Pairing of 10 active neutrons in the orbits above ⁹⁰Zr: quasi-spin bounds

Above a frozen core, the model keeps five levels (d5/2, s1/2, d3/2, g7/2, h11/2) at ε = 0, 1.2, 2, 2.2, 2.9 MeV, with room for Ω = 3, 1, 2, 4, 6 time-reversed pairs. All 10 neutrons are paired (seniority 0). With p_j pairs in level j, and S₊ = Σ S_j₊ creating a pair in any state,
H = 2.4 p₂ + 4 p₃ + 4.4 p₄ + 5.8 p₅ − G S₊S₋, G = 0.3 MeV.
Bound the lowest energy E in this sector.

Bounds are rounded outwards (lower ones down, upper ones up), and the terms that go into them to the safe side. Gaps come from the printed numbers, unless stated otherwise.

The levels are quasi-spins 3/2, 1/2, 1, 2, 3, with S_j₊S_j₋ = p_j(Ω_j − p_j + 1). The Fermi sea p = (3, 1, 1, 0, 0) gives E ≤ 6.4 − 0.3·(3·1 + 1·1 + 1·2) = 4.6. The total quasi-spin is ≤ 8, so its Casimir gives S₊S₋ ≤ 5·12 = 60 and E ≥ 6.4 − 0.3·60 = −11.6. The state φ that attains 60 fills each level to 5/16, and has energy (5/16)·62.8 − 18 ≤ 1.63.

Schur complement. The state φ draws 5 of 16 places without replacement, so its energy variance is (5·11/15)·[317.04/16 − (62.8/16)²] ≤ 16.168. Orthogonal to φ the quasi-spin is ≤ 7, so S₊S₋ ≤ 4·11 and H ≥ 6.4 − 0.3·44 = −6.8. The lower root of (1.625 − E)(−6.8 − E) = 16.168 gives E ≥ −8.42.

Cauchy–Schwarz. With weights w = 0.25, 0.1, 0.13, 0.24, 0.28 of sum 1, S₊S₋ ≤ Σ S_j₊S_j₋/w_j, so H ≥ Σ f_j(p_j) with convex f_j:
f₁ = −(0.3/0.25) p(4 − p), increments −3.60, −1.20, 1.20
f₂ = 2.4 p − (0.3/0.1) p(2 − p), increments −0.60
f₃ = 4 p − (0.3/0.13) p(3 − p), increments −0.62, 4.00
f₄ = 4.4 p − (0.3/0.24) p(5 − p), increments −0.60, 1.90, 4.40, 6.90
f₅ = 5.8 p − (0.3/0.28) p(7 − p), increments −0.63, 1.51, 3.66, 5.80, 7.94, 10.09
The 5 smallest increments end at −0.60 (next: −0.60) and give p = (2, 1, 1, 0, 1), so E ≥ −4.8 − 0.6 − 0.616 + 0 − 0.629 ≥ −6.65.

Two-level pieces. Write H as a sum of four pieces, each with one step of the spectrum and a share of G, so that E is at least the sum of their minima. With q pairs above level k, a piece is tridiagonal in q, for two quasi-spins that Perron–Frobenius makes maximal.
k | piece | quasi-spins | q | lowest ≥
1 | 2.4 q − 0.123 S₊S₋ | 3/2, 13/2 | 2 to 5 | 0.471
2 | 1.6 q − 0.096 S₊S₋ | 2, 6 | 1 to 5 | −1.091
3 | 0.4 q − 0.024 S₊S₋ | 3, 5 | 0 to 5 | −0.574
4 | 1.4 q − 0.057 S₊S₋ | 5, 3 | 0 to 5 | −2.161
Piece 1 has diagonal (1.479, 2.649, 4.311, 6.465) and off-diagonal −0.123·(√99, √160, √135). Shifted by −0.471, its pivots are 1.01, 0.692, 0.343, 0.032 > 0.
Piece 2 has diagonal (0.064, 0.512, 1.344, 2.56, 4.16) and off-diagonal −0.096·(√88, √180, √216, √160). Shifted by 1.091, its pivots are 1.16, 0.901, 0.593, 0.297, 0.28 > 0.
Piece 3 has diagonal (−0.24, −0.128, 0.08, 0.384, 0.784, 1.28) and off-diagonal −0.024·(10, √216, √288, √280, √180). Shifted by 0.574, its pivots are 0.334, 0.274, 0.199, 0.125, 0.0689, 0.35 > 0.
Summing all four, E ≥ −3.36.

Barta. No off-diagonal element of H is positive, so E is at least the least local energy Hψ/ψ of any ψ > 0. With the amplitude Π x_j^p_j on each placement of the 5 pairs, Hψ/ψ = Σ 2ε_j p_j − G[5 + (Σ p_j/x_j)(Σ (Ω_j − p_j) x_j)]. For x = 1, 0.676, 0.424, 0.384, 0.314, the five lowest of the 71 fillings p and the highest are
(3, 1, 1, 0, 0): 6.4 − 0.3·(5 + 6.838·3.844) ≥ −2.99
(3, 0, 0, 2, 0): 8.8 − 0.3·(5 + 8.209·4.176) ≥ −2.99
(3, 0, 2, 0, 0): 8 − 0.3·(5 + 7.717·4.096) ≥ −2.99
(3, 0, 1, 1, 0): 8.4 − 0.3·(5 + 7.963·4.136) ≥ −2.99
(0, 0, 0, 4, 1): 23.4 − 0.3·(5 + 13.602·6.094) ≥ −2.97
(1, 1, 0, 0, 3): 19.8 − 0.3·(5 + 12.034·5.326) ≥ −0.93
So E ≥ −2.99.

The projected BCS state (S₁₊ + 0.57 S₂₊ + 0.38 S₃₊ + 0.35 S₄₊ + 0.27 S₅₊)⁵|0⟩/5! has a squared norm of about 2.79, the t⁵ coefficient of (1 + t)³ (1 + 0.3249 t) (1 + 0.1444 t)² (1 + 0.1225 t)⁴ (1 + 0.0729 t)⁶. It has ⟨p⟩ ≈ 2.23, 0.461, 0.521, 0.911, 0.873 and, from unrounded values, Σ 2ε_j⟨p_j⟩ ≤ 12.2623 and ⟨S₊S₋⟩ ≥ 47.7974, so E ≤ 12.2623 − 0.3·47.7974 ≤ −2.076. Barta's least and greatest local energies Hψ/ψ for a converged ψ > 0 (71 components, 20 ms) give −2.089 ≤ E ≤ −2.088, with ⟨p⟩ ≈ 2.24, 0.463, 0.528, 0.913, 0.856. That upper bound is a gain of 6.688 MeV on the sea, of which this projected state misses 0.18%.

The column G = 0.3 gives the gap from each lower bound above to −2.088, as a share of that gain. The other two use their own gains, and retuned, unrounded bounds.
method | G = 0.075 | G = 0.3 | G = 1.2 | time
Casimir | 1012% | 142% | 24% | <1 ms
Schur | 1018% | 95% | 2.2% | <1 ms
Cauchy–Schwarz | 374% | 68% | 37% | 60 ms
two-level pieces | 199% | 19% | 0.69% | 40 ms
Barta | 89% | 13% | 0.51% | 20 ms